Lattice gas on the compressed body-centred tetragonal lattice, with a hard core, V₂, V₃ and V₄

The infinite compressed body-centred tetragonal lattice consists of the integer points (x, y, z) with all three coordinates even or all odd, with metric R² = 2x² + 2y² + z². Each site has an occupation n = 0 or 1, and H = Σ V nᵢnⱼ, counting each pair once, with couplings labelled by symmetry class. No two particles may form a pair of class 1.

class | R² | example | pairs per site
1 | 4 | (0,0,0) to (0,0,2) | 1
2 | 5 | (0,0,0) to (1,1,1) | 4
3 | 8 | (0,0,0) to (2,0,0) | 2
4 | 12 | (0,0,0) to (2,0,2) | 4

Bound the least energy per site E₀ at each density θ from 0 to close packing, for (V₂, V₃, V₄) = (12, 5, 1), (8, 5, 2), (8, 2, 1), (4, 3, 1), (6, 5, 3) and (10, 6, 5).

With spatial averages θ = ⟨n⟩ and P = ⟨nᵢnⱼ⟩, the energy per site is E = 4V₂P₂ + 2V₃P₃ + 4V₄P₄. An inequality that holds in every state of a small cluster can be averaged over all the cluster's symmetry images. That makes it a linear constraint on these moments in any configuration, periodic or not. Below, a, b, c, … are the values on a cluster's sites, in order, and brackets give the classes of their pairs. Coexisting domains of two structures attain the chord between their points (θ, E). Kanamori's method proves a chord to be E₀ by writing E minus the chord as a sum of nonnegative terms.

For (12, 5, 1), E = 48P₂ + 10P₃ + 4P₄. A search of periodic cells suggests these structures, with moments (θ, P₂, P₃, P₄):
I: the empty lattice; (0, 0, 0, 0); E = 0
II: particles only where 3x + 3y + 2z ≡ 0 mod 12 (6-site cell, space group Cmmm); (1/6, 0, 0, 0); E = 0
III: particles only where x + y + z ≡ 0 mod 4 (4-site cell, space group I4/mmm); (1/4, 0, 0, 1/4); E = 1
IV: particles only where z ≡ 0 mod 3 (3-site cell, space group I4/mmm); (1/3, 0, 1/3, 0); E = 10/3
V: particles only where x + y + z ≡ 0, 1 mod 4 (4-site cell, space group I4₁/amd); (1/2, 1/4, 0, 1/2); E = 14

Chord I–II is exact, as E = 48P₂ + 10P₃ + 4P₄ ≥ 0.
On the octahedron a (0,0,0), b (2,0,0), c (1,−1,1), d (1,1,1), e (0,0,2), f (2,0,2) [ae, bf excluded; ac, ad, bc, bd, ce, cf, de, df in class 2; ab, cd, ef in 3; af, be in 4], the integer N = a+b+c+d+e+f has ⟨N⟩ = 6θ and ⟨N²⟩ = 6θ + 16P₂ + 6P₃ + 4P₄, so (N−1)(N−2) ≥ 0 gives L₁ = 1 − 6θ + 8P₂ + 3P₃ + 2P₄ ≥ 0.
Chord II–III is exact, as E − (12θ − 2) = 2L₁ + 32P₂ + 4P₃ ≥ 0.
On the right triangle a (0,0,0), b (2,0,0), c (0,0,2) [ac excluded; ab in 3; bc in 4], (a−b+c)(a−b+c−1) ≥ 0 gives L₂ = θ − P₃ − P₄ ≥ 0.
Chord III–IV is exact, as E − (28θ − 6) = 6L₁ + 8L₂ ≥ 0.
On the sites of L₁, N = a+b+c+d+e+f has ⟨N⟩ = 6θ and ⟨N²⟩ = 6θ + 16P₂ + 6P₃ + 4P₄, so (N−2)(N−3) ≥ 0 gives L₃ = 3 − 12θ + 8P₂ + 3P₃ + 2P₄ ≥ 0.
Chord IV–V is exact, as E − (64θ − 18) = 8L₂ + 6L₃ ≥ 0.
On (0,0,0), (0,0,2) [excluded], L₄ = ⟨(1−a)(1−b)⟩ = 1 − 2θ ≥ 0.
Also 1/2 − θ = (1/2)L₄, so V is close-packed.

So at chemical potential μ the ground state has θ = 1/6 for 0 < μ < 12, θ = 1/4 for 12 < μ < 28 and θ = 1/3 for 28 < μ < 64. A linear program at fixed θ also bounds E₀, starting from the range that the one-site moment leaves each term alone (Fréchet's inequalities). The table gives its bound at the θ of II, III, IV and V as larger clusters are admitted, and the worst gap there, relative to |E| = 14 of V.

θ | 1/6 | 1/4 | 1/3 | 1/2 | gap
each term alone (Fréchet) | 0 | 0 | 0 | 0 | 100%
plus L on ≤ 2 sites | 0 | 0 | 0 | 0 | 100%
plus L on ≤ 3 sites | 0 | 0 | 0 | 0 | 100%
plus L on ≤ 6 sites | 0 | 1 | 10/3 | 14 | 0

For (8, 5, 2), E = 32P₂ + 10P₃ + 8P₄. The candidates are:
I: θ = 0, E = 0
II: θ = 1/6, E = 0
IV: θ = 1/3, E = 10/3
VI: particles only where 2x + 2y + z ≡ 0, 1, 4 mod 7 (7-site cell, space group C2/m); (3/7, 1/7, 2/7, 1/14); E = 8
V: θ = 1/2, E = 12

Chord I–II is exact, as E = 32P₂ + 10P₃ + 8P₄ ≥ 0.
Chord II–IV is exact, as E − (20θ − 10/3) = (10/3)L₁ + (16/3)P₂ + (4/3)P₄ ≥ 0.
On (0,0,0), (1,1,1), (0,0,2) [ac excluded; ab, bc in 2], (a+b+c−1)(a+b+c−2) ≥ 0 gives L₅ = 1 − 3θ + 2P₂ ≥ 0.
On a (1,1,−1), b (0,0,0), c (2,0,0), d (1,−1,1), e (1,1,1), f (0,0,2), add these lines, whose means follow the arrows:
  −3(a + f) − 4(b + c + d + e) → −22θ
  2(ac + bd + be + cd + ce + df) + ab + ef → 14P₂
  2(bc + de) → 4P₃
  2(ad + cf) → 4P₄
Over 36 allowed states the least sum is −6, so L₆ = 3 − 11θ + 7P₂ + 2P₃ + 2P₄ ≥ 0.
Chord IV–VI is exact, as E − (49θ − 13) = 2L₃ + L₅ + 2L₆ ≥ 0.
On the rectangle a (0,0,0), b (2,0,0), c (0,0,2), d (2,0,2) [ac, bd excluded; ab, cd in 3; ad, bc in 4], N = a+b+c+d has ⟨N⟩ = 4θ and ⟨N²⟩ = 4θ + 4P₃ + 4P₄, so (N−1)(N−2) ≥ 0 gives L₇ = 1 − 4θ + 2P₃ + 2P₄ ≥ 0.
Chord VI–V is exact, as E − (56θ − 16) = 2L₃ + 8L₅ + 2L₇ ≥ 0.
So θ = 1/6 for 0 < μ < 20, θ = 1/3 for 20 < μ < 49 and θ = 3/7 for 49 < μ < 56. At θ = 1/2 the linear program's bound, with Fréchet's inequalities always kept, drops from 12 to 80/7 without L₅ and 23/2 without L₇. No other single L matters there.

For (8, 2, 1), E = 32P₂ + 4P₃ + 4P₄. The candidates are:
I: θ = 0, E = 0
II: θ = 1/6, E = 0
IV: θ = 1/3, E = 4/3
VI: θ = 3/7, E = 6
VII: particles only where x − z ≡ 0 mod 4 (2-site cell, space group C2/m); (1/2, 1/4, 1/4, 1/4); E = 10

Chord I–II is exact, as E = 32P₂ + 4P₃ + 4P₄ ≥ 0.
Chord II–IV is exact, as E − (8θ − 4/3) = (4/3)L₁ + (64/3)P₂ + (4/3)P₄ ≥ 0.
Chord IV–VI is exact, as E − (49θ − 15) = 9L₅ + 2L₆ ≥ 0.
Chord VI–VII is exact, as E − (56θ − 18) = 16L₅ + 2L₇ ≥ 0.
So θ = 1/6 for 0 < μ < 8, θ = 1/3 for 8 < μ < 49 and θ = 3/7 for 49 < μ < 56. At θ = 1/2 the linear program's bound drops from 10 to 62/7 without L₅ and 19/2 without L₇. No other single L matters there.

For (4, 3, 1), E = 16P₂ + 6P₃ + 4P₄. The candidates are:
I: θ = 0, E = 0
II: θ = 1/6, E = 0
IV: θ = 1/3, E = 2
V: θ = 1/2, E = 6

Chord I–II is exact, as E = 16P₂ + 6P₃ + 4P₄ ≥ 0.
Chord II–IV is exact, as E − (12θ − 2) = 2L₁ ≥ 0.
Chord IV–V is exact, as E − (24θ − 6) = 2L₃ ≥ 0.
So θ = 1/6 for 0 < μ < 12 and θ = 1/3 for 12 < μ < 24.

For (6, 5, 3), E = 24P₂ + 10P₃ + 12P₄. The candidates are:
I: θ = 0, E = 0
II: θ = 1/6, E = 0
VIII: particles only at (0,0,0), with periods (1,1,1), (−1,−1,3), (−2,2,2) (4-site cell, space group C2/m); (1/4, 1/16, 0, 0); E = 3/2
IV: θ = 1/3, E = 10/3
VI: θ = 3/7, E = 50/7
IX: particles only where z ≡ 0, 1 mod 4 (4-site cell, space group P4/nmm); (1/2, 1/4, 1/2, 0); E = 11

Chord I–II is exact, as E = 24P₂ + 10P₃ + 12P₄ ≥ 0.
Chord II–VIII is exact, as E − (18θ − 3) = 3L₁ + P₃ + 6P₄ ≥ 0.
On a (0,0,0), b (2,0,0), c (1,1,1), d (0,0,2), e (2,0,2) [ad, be excluded; ac, bc, cd, ce in 2; ab, de in 3; ae, bd in 4], N = a+b+c+d+e has ⟨N⟩ = 5θ and ⟨N²⟩ = 5θ + 8P₂ + 4P₃ + 4P₄, so (N−1)(N−2) ≥ 0 gives L₈ = 1 − 5θ + 4P₂ + 2P₃ + 2P₄ ≥ 0.
Chord VIII–IV is exact, as E − (22θ − 4) = 2L₁ + 2L₈ + 4P₄ ≥ 0.
On a (1,1,−1), b (0,0,0), c (2,0,0), d (1,−1,1), e (1,1,1), f (0,0,2), g (2,0,2), k (1,1,3), add:
  −2(a + b + c + f + g + k) − 4(d + e) → −20θ
  ab + ac + bd + be + cd + ce + df + dg + ef + eg + fk + gk → 12P₂
  3de + bc + fg → 5P₃
  2(ad + dk) + bg + cf → 6P₄
Over 90 allowed states the least sum is −5, so L₉ = 5 − 20θ + 12P₂ + 5P₃ + 6P₄ ≥ 0.
Chord IV–VI is exact, as E − (40θ − 10) = 2L₉ ≥ 0.
On a (0,0,−2), b (1,1,−1), c (0,0,0), d (2,0,0), e (0,2,0), f (1,1,1), g (0,0,2), add:
  −(d + e) − 2(a + b + f + g) − 4c → −14θ
  2(ab + bc + cf + fg) → 8P₂
  cd + ce → 2P₃
  ad + ae + dg + eg → 4P₄
Over 60 allowed states the least sum is −4, so L₁₀ = 2 − 7θ + 4P₂ + P₃ + 2P₄ ≥ 0.
Chord VI–IX is exact, as E − (54θ − 16) = 8L₅ + 4L₇ + 2L₁₀ ≥ 0.
So θ = 1/6 for 0 < μ < 18, θ = 1/4 for 18 < μ < 22, θ = 1/3 for 22 < μ < 40 and θ = 3/7 for 40 < μ < 54. At θ = 1/2 the linear program's bound drops from 11 to 73/7 without L₅ and 10 without L₇. No other single L matters there.

For (10, 6, 5), E = 40P₂ + 12P₃ + 20P₄. The candidates are:
I: θ = 0, E = 0
II: θ = 1/6, E = 0
IV: θ = 1/3, E = 4
VI: θ = 3/7, E = 74/7
IX: θ = 1/2, E = 16

Chord I–II is exact, as E = 40P₂ + 12P₃ + 20P₄ ≥ 0.
Chord II–IV is exact, as E − (24θ − 4) = 4L₁ + 8P₂ + 12P₄ ≥ 0.
Chord IV–VI is exact, as E − (69θ − 19) = L₉ + 7L₁₀ ≥ 0.
Chord VI–IX is exact, as E − (76θ − 22) = 4L₅ + 2L₇ + 8L₁₀ ≥ 0.
So θ = 1/6 for 0 < μ < 24, θ = 1/3 for 24 < μ < 69 and θ = 3/7 for 69 < μ < 76. At θ = 1/2 the linear program's bound drops from 16 to 110/7 without L₅ and 31/2 without L₇. No other single L matters there.

The searches whose results were kept took 2 s.